Testing the textbook uncertainty estimate for a Coulomb-plus-quadratic potential in five dimensions

(a) A particle in five dimensions has H = −∇² + V with V = 2r² − 1/r (ħ²/2m = 1). E₀ is its lowest energy. The kinetic energy here is at least (25/4)/⟨r²⟩. Let C be the minimum over s > 0 of F = 25/(4s²) + V(s). Prove or refute the claim E₀ ≥ C.
(b) E₀ is its lowest energy with angular momentum ℓ = 1. The kinetic energy here is at least (49/4)/⟨r²⟩. Let C be the minimum over s > 0 of F = 49/(4s²) + V(s). The rest is as in (a).

Bounds, including those on C, are rounded outwards (lower ones down, upper ones up). Gaps and percentages come from the rounded numbers as printed.

(a) The ground state has no node, so work among radial states. Here ∇²ψ = ψ″ + 4ψ′/r, with weight r⁴.

Jensen's inequality would settle it if V were convex in r², but −1/r is concave in it. Here F = 2s² − 1/s + 25/(4s²), and
  s²(F − 63/10) = 2s⁴ − 63s²/10 − s + 25/4 = 2(s² − 5/3)² + (11/30)(s − 15/11)² + 5/396 ≥ 0
while F(4/3) = 32/9 − 3/4 + 225/64 = 3641/576 < 6.322. So C is at most that, and at least 63/10 = 6.3.

The state ψ = e^(−a²r²/2) has ⟨rⁿ⁺²⟩/⟨rⁿ⟩ = (n + 5)/(2a²) and ⟨r⟩ = 8/(3√π·a), and kinetic energy 5a²/2. So ⟨H⟩ = 5a²/2 + 5/a² − 4a/(3√π), which has a minimum near a = 1.23, and a = 5/4 gives E₀ ≤ 125/32 + 16/5 − 5/(3√π) < 6.166. That is less than C, so the claim is false.

A valid lower bound. For real W(r), integrating ‖ψ′ + Wψ‖² by parts gives H = A†A + U, with A = d/dr + W and U = V + div W − W², where div W = W′ + 4W/r (it is enough to treat ψ that vanish near r = 0). As A†A ≥ 0, E₀ ≥ inf U, and a number lies under U if the difference can be written with no negative term. With W = br + a, U = (2 − b²)r² − 2abr + 5b − a² + (4a − 1)/r, and inf U is largest near a = 0.250 and b = 1.32. For W = 21r/16 + 1/4,
  div W = 105/16 + 1/r and W² = 441r²/256 + 21r/32 + 1/16
  U = 71r²/256 − 21r/32 + 13/2
  U − 6943/1136 = 71r²/256 − 21r/32 + 441/1136 = (71/256)(r − 84/71)² ≥ 0
so E₀ ≥ 6943/1136 > 6.111.

So 6.111 ≤ E₀ ≤ 6.166, a gap of 1.5% of the kinetic energy (3.78). Numerically (uncertified) E₀ ≈ 6.1580. On the same scale the lower bound misses it by 1.2%, and the upper by 0.21%. C ≈ 6.3087 lies above the numerical E₀ by 4.0% of that scale.

(b) Writing ψ = rYf(r), with Y a spherical harmonic, makes f a radial function in 7 dimensions, with ∇²f = f″ + 6f′/r and weight r⁶.

Jensen's inequality would settle it if V were convex in r², but −1/r is concave in it. Here F = 2s² − 1/s + 49/(4s²), and
  s²(F − 37/4) = 2s⁴ − 37s²/4 − s + 49/4 = 2(s² − 12/5)² + (7/20)(s − 10/7)² + 11/700 ≥ 0
while F(19/12) = 361/72 − 12/19 + 1764/361 < 9.269. So C is at most that, and at least 37/4 = 9.25.

The state f = e^(−a²r²/2) has ⟨rⁿ⁺²⟩/⟨rⁿ⟩ = (n + 7)/(2a²) and ⟨r⟩ = 16/(5√π·a), and kinetic energy 7a²/2. So ⟨H⟩ = 7a²/2 + 7/a² − 16a/(15√π), which has a minimum near a = 1.21, and a = 5/4 gives E₀ ≤ 175/32 + 112/25 − 4/(3√π) < 9.197. That is less than C, so the claim is false.

A valid lower bound. For real W(r), integrating ‖f′ + Wf‖² by parts gives H = A†A + U, with A = d/dr + W and U = V + div W − W², where div W = W′ + 6W/r (it is enough to treat f that vanish near r = 0). With W = br + a, U = (2 − b²)r² − 2abr + 7b − a² + (6a − 1)/r, and inf U is largest near a = 0.167 and b = 1.36. For W = 34r/25 + 1/6,
  div W = 238/25 + 1/r and W² = 1156r²/625 + 34r/75 + 1/36
  U = 94r²/625 − 34r/75 + 8543/900
  U − 183/20 = 94r²/625 − 34r/75 + 77/225 = (94/625)(r − 425/282)² + 13/21150 ≥ 0
so E₀ ≥ 183/20 = 9.15.

So 9.150 ≤ E₀ ≤ 9.197, a gap of 0.91% of the kinetic energy (5.14). Numerically (uncertified) E₀ ≈ 9.1761. On the same scale the lower bound misses it by 0.51%, and the upper by 0.41%. C ≈ 9.2587 lies above the numerical E₀ by 1.6% of that scale.